Barta's bound for the XY model on a 12-site fragment of the face-centred cubic lattice

For 12 spins 1/2, H = Σ (−SᵢˣSⱼˣ − SᵢʸSⱼʸ) over 20 bonds: 1–2, 2–3, 2–4, 2–5, 3–4, 3–5, 3–6, 3–7, 4–7, 5–7, 6–8, 6–9, 6–10, 6–11, 7–11, 8–9, 8–10, 8–12, 9–11, 10–11. Bound the lowest energy E with total Sᶻ = 0, and the step from E to the lowest energy with Sᶻ = 1.

Bounds are rounded outwards (lower ones down, upper ones up) unless marked “about”, and the stars' minima are rounded down. Errors and the step's range come from the printed bounds.

Every exchange element is −1/2, though the graph has odd loops, so E ≥ min Hψ/ψ for any ψ > 0 on the 924 configurations with 6 spins down. If a counts antiparallel bonds, ψ = 1 has Hψ/ψ = −0.5a. As a is at most 16 and averages 20×2×6×6/(12×11) = 120/11, −8 ≤ E ≤ −5.454.

Take ψ = tᵃ with t = 1.1. Exchanging an antiparallel bond's spins adds −½t^(the change in a) to the diagonal energy. The worst configuration at each a:
a | configurations | down spins of the worst | Hψ/ψ
16 | 4 | {1,4,5,6,8,11} | −½(1 + 2t⁻¹ + 5t⁻² + 8t⁻³) ≥ −6.481
15 | 4 | {2,3,7,8,9,10} | −½(t + 4t⁻¹ + 6t⁻² + 4t⁻³) ≥ −6.351
14 | 54 | {1,3,4,6,8,11} | −½(t² + 2 + 6t⁻¹ + t⁻² + 4t⁻³) ≥ −6.249
13 | 148 | {1,4,5,8,9,10} | −½(4t + 4 + 3t⁻¹ + 2t⁻³) ≥ −6.315
12 | 150 | {2,4,5,8,9,10} | −½(8t + 4) ≥ −6.400
11 | 176 | {1,3,4,6,8,9} | −½(2t³ + 2t² + 4t + 3t⁻¹) ≥ −6.105
10 | 204 | {2,3,4,6,8,9} | −½(4t³ + 2t² + 4t) ≥ −6.072
9 | 100 | {1,2,3,4,6,9} | −½(3t³ + 2t² + 4t) ≥ −5.407
8 | 48 | {3,4,6,7,9,11} | −½(6t³ + 2t²) ≥ −5.203
7 | 16 | {2,3,4,5,7,8} | −½(2t⁶ + t³ + 3t⁻¹ + t⁻³) ≥ −4.177
6 | 12 | {2,3,4,5,7,9} | −½(t⁶ + t⁴ + t³ + t + 1 + t⁻¹) ≥ −3.788
5 | 4 | {2,3,4,5,7,11} | −½(t⁶ + t³ + 3t) ≥ −3.202
4 | 2 | {1,6,8,9,10,11} | −½(t⁸ + t⁶ + 2t³) ≥ −3.289
2 | 2 | {1…5,7} | −½(t⁸ + t⁶) ≥ −1.958
So E ≥ −6.481. Raising t worsens the row a = 12, and lowering it a = 16. Numerically, those values of a hold 20% and 1.4% of the true state's weight.

For comparison, a star of d bonds with Sᶻ = m has its lowest level at −Δ/4 − ½√((d+1)²/4 + (Δ² − 1)m²) if |m| ≤ (d − 1)/2, where Δ = 0 is the zz coupling. Its polarized states, at Δd/4, lie higher. H is half the sum of the stars of 1, 3, 4 and 5 bonds around every site, with the minima −2/4, −4/4, −½√(2.5² − 1×0.5²) and −6/4, so E ≥ ½(−2×0.5 − 4×1 − 4×1.225 − 2×1.5) = −6.45.

The eigenvector certifies −5.82654 ≤ E ≤ −5.82653. Barta's and Rayleigh's bounds, each optimized, with parameters counted after symmetry and errors relative to that upper end:
  tᵃ (1 parameter): −6.420 (10%) and −5.734 (1.6%)
  a factor per bond (8 parameters): −6.101 (4.7%) and −5.754 (1.2%)
  + pairs at distance 2 (16 parameters): −5.986 (2.7%) and −5.814 (0.22%)
  + all pairs (21 parameters): −5.914 (1.5%) and −5.8245 (0.035%)
Rayleigh's best t is about 1.170, and at its unrounded value Barta's bound is about −6.9.

With 5 spins down, such functions give [−5.777, −5.6994]. So by them alone the step lies between −5.777 + 5.8245 = 0.0475 and −5.6994 + 5.914 = 0.2146. That sector's eigenvector certifies [−5.70104, −5.70103], and the two eigenvectors narrow the difference to [0.12549, 0.12551].